Freezing one spin at a time: a lower bound for a C₁₄H₁₄ dication with one hexagon in the Hubbard model

The neutral parent is C₁₄H₁₄, with the SMILES [CH2]C(=C)C(C=C)=C1C=C([CH2])C=CC1=C. Its 14 carbons, numbered in that order, have one π orbital each, and the 14 bonds are 1–2–3, 4–5–6, 7–8–9–10, 11–12–13–14, 2–4, 4–7, 7–13 and 9–11. The Hamiltonian is H = −t Σ hᵢⱼ + U Σ nᵢ↑nᵢ↓, where hᵢⱼ = Σσ (c†ᵢσ cⱼσ + h.c.) hops along a bond. Here t = 1 and U = 1, so energies are in units of t.

We bound E₀, the lowest energy of this finite lattice model with 12 π electrons, from below using only 14×14 matrices.

Bounds are rounded outwards (lower ones down, upper ones up), unless marked “about”. Gaps and percentages come from the printed numbers.

The Hückel levels are ±2.351, ±1.915, ±1.476, ±1.220, ±1, ±0.370 and 0 (twice), so 12 free electrons close a shell below a gap of 0.370. Minimizing the one-body part and the interaction separately gives about −16.66. From above, the best determinant found gives −13.9805 and a matrix-product state of bond dimension 200 gives E₀ ≤ −14.0770, a correlation energy of 0.0965.

Every multiplet has a state with six electrons of each spin. Write H = H↑ + H↓, where H↑ has the up spins' one-body terms and half of the interaction. The down electrons don't move in H↑ (a Falicov–Kimball model), so its minimum is found by freezing them on six atoms, raising those by 0.5, and filling the lowest six levels. H↓ has the same minimum. There are 3,003 patterns, in 2,211 symmetry classes, and all were bounded in interval arithmetic in 0.2 s. These are the lowest eight and the highest two. A bond is cut if just one of its ends holds a frozen electron.

frozen on | equivalent patterns | bonds cut | moving electrons there | energy ≥
{1, 3, 4, 6, 8, 10} | 1 | 9 | 1.54 | −7.4519
{1, 3, 4, 6, 10, 11} | 1 | 9 | 1.56 | −7.4226
{1, 3, 6, 8, 10, 11} | 1 | 8 | 1.56 | −7.4217
{1, 3, 4, 8, 10, 11} | 1 | 10 | 1.59 | −7.4149
{1, 3, 4, 6, 10, 13} | 1 | 10 | 1.60 | −7.4102
{1, 3, 6, 8, 10, 13} | 1 | 9 | 1.60 | −7.4090
{1, 3, 4, 6, 8, 14} | 1 | 9 | 1.62 | −7.4055
{1, 3, 4, 8, 10, 13} | 1 | 11 | 1.63 | −7.4025
{7, 9, 11, 12, 13, 14} | 1 | 4 | 2.71 | −6.9063
{2, 9, 11, 12, 13, 14} | 1 | 6 | 2.71 | −6.9046

With {1, 3, 4, 6, 8, 10} frozen, the filled levels are −2.226, −1.743, −1.389, −1.018, −0.843 and −0.232, and the next is 0.500. Before rounding, the filled levels add up to the table's first energy, so E₀ ≥ 2×(−7.4519) = −14.9038. That closes 68% of the distance from −16.66 to the upper bound and leaves 857% of the correlation energy.

Nothing yet makes the frozen and the moving electrons share one density, as the two spins do at Sᶻ = 0 in any multiplet. Adding Σ wᵢ(nᵢ↑ − nᵢ↓) to H↑ and subtracting it from H↓ leaves H unchanged, and keeps the halves mirror images. A moving electron now pays wᵢ and a frozen one −wᵢ. The table gives mean densities per spin and atom for the pattern above, each rounded on its own, and tuned values of w, with w₁ = 0.

equivalent atoms | frozen | moving | trial state | w
1, 3 | 1 | 0.18 | 0.46 | 0
2 | 0 | 0.58 | 0.49 | 0.13
4 | 1 | 0.32 | 0.37 | 0.08
5 | 0 | 0.60 | 0.47 | 0.12
6 | 1 | 0.29 | 0.38 | 0.07
7 | 0 | 0.59 | 0.47 | 0.13
8 | 1 | 0.32 | 0.40 | 0.08
9 | 0 | 0.57 | 0.46 | 0.13
10 | 1 | 0.25 | 0.33 | 0.05
11 | 0 | 0.48 | 0.44 | 0.13
12 | 0 | 0.54 | 0.45 | 0.12
13 | 0 | 0.49 | 0.46 | 0.13
14 | 0 | 0.62 | 0.36 | 0.09

lowest patterns now | bonds cut | filled levels' sum ≥ | Σw over the pattern | energy ≥
{1, 4, 6, 9, 11, 13} | 11 | −6.6365 | 0.54 | −7.1765
{2, 4, 6, 9, 11, 13} | 11 | −6.5043 | 0.67 | −7.1743
{2, 5, 8, 10, 11, 13} | 13 | −6.5341 | 0.64 | −7.1741
{2, 6, 7, 9, 11, 13} | 11 | −6.4519 | 0.72 | −7.1719
{1, 4, 6, 7, 11, 13} | 9 | −6.6314 | 0.54 | −7.1714
{1, 4, 6, 8, 11, 13} | 12 | −6.6814 | 0.49 | −7.1714

So E₀ ≥ 2×(−7.1765) = −14.3530, and the gap shrinks by 67%, to 286% of the correlation energy. For other U and electron numbers N the same steps give:

U | N | a lowest pattern at w = 0 | bonds cut | E₀ ≥ | with tuned w | E₀ ≤ (determinant)
−4 | 12 | {2, 5, 7, 9, 12, 14} | 14 | −33.113 | −32.638 | −30.445
0.5 | 12 | {1, 3, 4, 6, 8, 10} | 9 | −15.726 | −15.421 | −15.318
2 | 12 | {1, 3, 4, 6, 8, 10} | 9 | −13.556 | −12.713 | −11.572
4 | 12 | {1, 3, 6, 8, 10, 11} | 8 | −11.696 | −10.626 | −8.081
8 | 12 | {1, 3, 6, 8, 10, 11} | 8 | −9.861 | −8.723 | −5.494
16 | 12 | {1, 3, 6, 8, 10, 11} | 8 | −8.494 | −7.669 | −4.470
1 | 10 | {1, 3, 6, 10, 14} | 5 | −14.993 | −14.213 | −13.981
1 | 14 | {2, 4, 6, 8, 10, 11, 13} | 13 | −13.968 | −13.968 | −13.407